Ground-space overlaps and the gap of a 4-state chain with a matrix-product ground state

On an infinite chain with the states |0⟩, |1⟩, |2⟩, |3⟩, Ω has amplitudes ⋯A(s₁)A(s₂)⋯, where
A(0) = [[2,1], [−2,1]]
A(1) = [[0,1], [−1,1]]
A(2) = [[0,0], [0,1]]
A(3) = [[1,0], [1,−1]]
In H = Σhᵢ, each h projects 2 adjacent sites on the kernel of their density matrix in Ω. Bound the bulk gap Δ.

All bounds are rounded outwards (lower ones down, upper ones up). Percentages come from the printed bounds.

The entries of A(s₁)A(s₂) give the 2-site states that occur in Ω:
(1,1): 2|00⟩ − |01⟩ + 3|03⟩ − 2|10⟩ − |11⟩ + |13⟩ + 2|30⟩ + |33⟩
(1,2): 3|00⟩ + 3|01⟩ + |02⟩ − |03⟩ + |10⟩ + |11⟩ + |12⟩ − |13⟩ + |30⟩ + |31⟩
(2,1): −6|00⟩ − |01⟩ − |03⟩ − 4|10⟩ − |11⟩ − 2|20⟩ − |21⟩ + |23⟩ + 4|30⟩ + |31⟩
(2,2): −|00⟩ − |01⟩ + |02⟩ − |03⟩ + |12⟩ − |13⟩ + |20⟩ + |21⟩ + |22⟩ − |23⟩ − |32⟩ + |33⟩
They span 4 of 16 dimensions. Products of length 1 span all 2×2 matrices and 2 sites have exactly 4 zero-energy states. So on any longer stretch those differ only by their end indices, and Ω is the infinite chain's only one.

Lower bounds. Let εₘ be the least nonzero level of m consecutive terms with open ends. Terms more than 1 apart commute, so their products are ≥ 0, and ‖h‖ ≤ 1. Squaring the block and adding its translates, as Knabe did, then gives Δ ≥ (mεₘ − 1)/(m − 1), which no length below makes positive. A semidefinite program also finds a γ for which H² − γH splits into positive m-term pieces and positive distant products, so Δ ≥ γ.
m | largest matrix | εₘ ≥ | unknowns in the program | γ | seconds
2 | 64 | 0.1204 | 78 | fails (≈ −0.013) | 0.03
3 | 256 | 0.1041 | 1830 | 0.0296 | 4
4 | 1024 | 0.0770 | – | not run | 1

The transfer map E(X) = ΣA(s)XA(s)ᵀ is [[5,2,2,2], [−3,1,−3,2], [−3,−3,1,2], [6,−4,−4,4]] on X₁₁,X₁₂,X₂₁,X₂₂. From (x − 4)(x − 8)(x² + x + 26) = 0 its top eigenvalue is λ = 8, with left eigenvector L = diag(2, 1) and right R = diag(2, 3). The next in modulus is 5.10e^(±0.53πi), so the correlation length is 2.22.

Inner products of n-site ground states are entries of Eⁿ:
E²: [[25,−2,−2,26], [3,−4,−20,−2], [3,−20,−4,−2], [78,4,4,12]]
E³: [[293,−50,−50,146], [75,70,6,−50], [75,6,70,−50], [438,100,100,220]]
E⁴: [[2641,102,102,970], [−153,402,146,102], [−153,146,402,102], [2910,−204,−204,2156]]
E⁵: [[18413,1198,1198,9570], [−1797,−750,−1774,1198], [−1797,−1774,−750,1198], [28710,−2396,−2396,13628]]
They fix δ = ‖G_XY G_YZ − G_XYZ‖, where G projects on the zero-energy states of adjacent stretches X, Y, Z. Following Fannes, Nachtergaele and Werner, cover the chain by blocks XY of m terms, s = |X| = |Z| sites apart. Each is at least εₘ(1 − G), and those projectors add up to an operator with gap at least 1 − 2δ. Averaging over the s placements gives Δ ≥ (s/m)εₘ(1 − 2δ):
2+1+2 sites: δ ≤ 0.873, no bound
2+2+2 sites: δ ≤ 0.463, Δ ≥ (2/3)·0.1041·0.074 ≥ 0.00513
3+2+3 sites: δ ≤ 0.463, Δ ≥ (3/4)·0.0770·0.074 ≥ 0.00427
Nachtergaele's martingale method instead sorts an excitation by the leftmost site Z at which it leaves the ground space. If YZ has n sites and m terms, X is infinite and δ√n < 1, then Δ ≥ εₘ(1 − δ√n)²/m:
∞+2+1 sites: δ ≤ 0.436, δ√3 ≤ 0.756, Δ ≥ 0.1204·0.244²/2 ≥ 0.00358
∞+3+1 sites: δ ≤ 0.338, δ√4 ≤ 0.676, Δ ≥ 0.1041·0.324²/3 ≥ 0.00364
∞+4+1 sites: δ ≤ 0.174, δ√5 ≤ 0.39, Δ ≥ 0.0770·0.61²/4 ≥ 0.00716

One site has density matrix [[33,13,3,1], [13,11,3,−5], [3,3,3,−3], [1,−5,−3,9]]/56. A single mode Σₓe^(ikx)(Oₓ − ⟨O⟩)Ω is orthogonal to Ω, so Δ is at most its energy f/S, where f and S are the Fourier sums over all x of ⟨O₀†HOₓ⟩ and of the connected Cₓ = ⟨O₀†Oₓ⟩. Cₓ and S come from unrounded values. The 9 best distinct bounds from the |s⟩⟨t|, with k the best multiple of π/2 or π/3 for each O:
O | ⟨O⟩ | C₀, C₁, C₂ | f | k | S | Δ ≤
|0⟩⟨0| | 33/56 | 759/3136, −37/1568, −0.0320 | 0.199 − 0.0281 cos k | π/2 | 0.339 | 0.588
|0⟩⟨1| | 13/56 | 447/3136, 69/3136, 97/25088 | 0.1072 − 0.004310 cos k | 0 | 0.2051 | 0.502
|0⟩⟨2| | 3/56 | 159/3136, 3/784, −15/12544 | 0.0292 + 0.000157 cos k | 0 | 0.0673 | 0.437
|0⟩⟨3| | 1/56 | 503/3136, 69/3136, −0.0318 | 0.0673 + 0.00465 cos k | π/2 | 0.272 | 0.248
|1⟩⟨3| | −5/56 | 479/3136, −67/3136, −57/6272 | 0.193 − 0.0219 cos k | 2π/3 | 0.198 | 1.04
|2⟩⟨2| | 3/56 | 159/3136, 3/784, 3/6272 | 0.0654 − 0.00613 cos k | 0 | 0.0569 | 1.05
|3⟩⟨0| | 1/56 | 0.589, 69/3136, −0.0318 | 0.6445 + 0.03169 cos k | π/2 | 0.7008 | 0.920
|3⟩⟨1| | −5/56 | 591/3136, −67/3136, −57/6272 | 0.1998 − 0.01723 cos k | 2π/3 | 0.2334 | 0.893
|3⟩⟨3| | 9/56 | 423/3136, −1/98, 13/6272 | 0.1507 + 0.005461 cos k | π | 399/2624 | 0.956
Optimizing a plane wave of one tensor that replaces the A's on 1, 2, 3, 4 sites (12, 48, 192, 768 parameters, 4 s) gives Δ ≤ 0.0442, 0.0427, 0.0425, 0.0424 at k = 13π/24.

So 0.0296 ≤ Δ ≤ 0.0424, a width of 30% of the upper bound. Overlapping blocks reach 12% of the upper bound, and the martingale method 17%.